A sum of squares for two coupled anharmonic coordinates

(a) A particle in two dimensions has H = −∇² + V with V = 4x⁴ + y⁴/4 − x²/2 + 2xy (ħ²/2m = 1). E₀ is its lowest energy. Enclose E₀ between a sum of squares and a Gaussian.
(b) As in (a), with V = 4x⁴ + 2y⁴ − x²/2 + 2xy.
(c) As in (a), with V = 4x⁴ + 4y⁴ − x²/2 + 2xy.

Bounds are rounded outwards (lower ones down, upper ones up). Gaps and percentages come from the rounded numbers as printed.

(a) For any real vector field W, H = ΣAᵢ†Aᵢ + U with Aᵢ = ∂ᵢ + Wᵢ and U = V + div W − |W|². So E₀ ≥ min U.

W = (x/2, y/2) has div W = 1 and |W|² = x²/4 + y²/4, so
  U = 4x⁴ + y⁴/4 − 3x²/4 + 2xy − y²/4 + 1
    = 4(x² − 11/32)² + (1/4)(y² − 3/2)² + 2(x + y/2)² − 9/256
and E₀ ≥ −9/256 > −0.04.

W = (3x/2 + y/2, x/2 + y/2) has div W = 2 and |W|² = 5x²/2 + 2xy + y²/2, so
  U = 4x⁴ + y⁴/4 − 3x² − y²/2 + 2
    = 4(x² − 3/8)² + (1/4)(y² − 1)² + 19/16
and E₀ ≥ 19/16 > 1.18.

Upper bound. Let ψ² be Gaussian with covariance C = [[α, κ], [κ, β]] and mean 0, so that its kinetic energy is tr C⁻¹/4. Here ⟨V⟩ = 12α² + 3β²/4 − α/2 + 2κ. With α = 1/4, β = 1/2 and κ = −1/16, E₀ ≤ (32/31 + 16/31) + (3/4 + 3/16 − 1/8 − 1/8) = 1109/496 < 2.24.

So 1.18 ≤ E₀ ≤ 2.24, a gap of 38% of the zero-point energy (2.77). Numerically (uncertified) E₀ ≈ 2.138. On the same scale the lower bounds −0.04 and 1.18 miss it by 79% and 35%, and the upper by 3.7%.

(b) W = (x, y) has div W = 2 and |W|² = x² + y², so
  U = 4x⁴ + 2y⁴ − 3x²/2 + 2xy − y² + 2
    = 4(x² − 3y²/16 − 1/4)² + (119/64)(y² − 60/119)² + (3/2)(xy + 1/3)² + (1/2)(x + y)² + 793/714
and E₀ ≥ 793/714 > 1.11.

W = (5x/3 + y/3, x/3 + 4y/3) has div W = 3 and |W|² = 26x²/9 + 2xy + 17y²/9, so
  U = 4x⁴ + 2y⁴ − 61x²/18 − 17y²/9 + 3
    = 4(x² − 61/144)² + 2(y² − 17/36)² + 3173/1728
and E₀ ≥ 3173/1728 > 1.83.

Upper bound. Here ⟨V⟩ = 12α² + 6β² − α/2 + 2κ. With α = 1/4, β = 1/4 and κ = −1/20, E₀ ≤ (25/24 + 25/24) + (3/4 + 3/8 − 1/8 − 1/10) = 179/60 < 2.99.

So 1.83 ≤ E₀ ≤ 2.99, a gap of 37% of the zero-point energy (3.13). Numerically (uncertified) E₀ ≈ 2.867. On the same scale the lower bounds 1.11 and 1.83 miss it by 56% and 33%, and the upper by 3.9%.

(c) W = (x, y) has div W = 2 and |W|² = x² + y², so
  U = 4x⁴ + 4y⁴ − 3x²/2 + 2xy − y² + 2
    = 4(x² − 5/16)² + 4(y² − 1/4)² + (x + y)² + 87/64
and E₀ ≥ 87/64 > 1.35.

W = (4x/3 + y/3, x/3 + 5y/3) has div W = 3 and |W|² = 17x²/9 + 2xy + 26y²/9, so
  U = 4x⁴ + 4y⁴ − 43x²/18 − 26y²/9 + 3
    = 4(x² − y²/16 − 43/144)² + (255/64)(y² − 175/459)² + x²y²/2 + 8527/4131
and E₀ ≥ 8527/4131 > 2.06.

Upper bound. Here ⟨V⟩ = 12α² + 12β² − α/2 + 2κ. With α = 1/4, β = 1/4 and κ = −1/40, E₀ ≤ (100/99 + 100/99) + (3/4 + 3/4 − 1/8 − 1/20) = 13247/3960 < 3.35.

So 2.06 ≤ E₀ ≤ 3.35, a gap of 38% of the zero-point energy (3.42). Numerically (uncertified) E₀ ≈ 3.225. On the same scale the lower bounds 1.35 and 2.06 miss it by 55% and 34%, and the upper by 3.7%.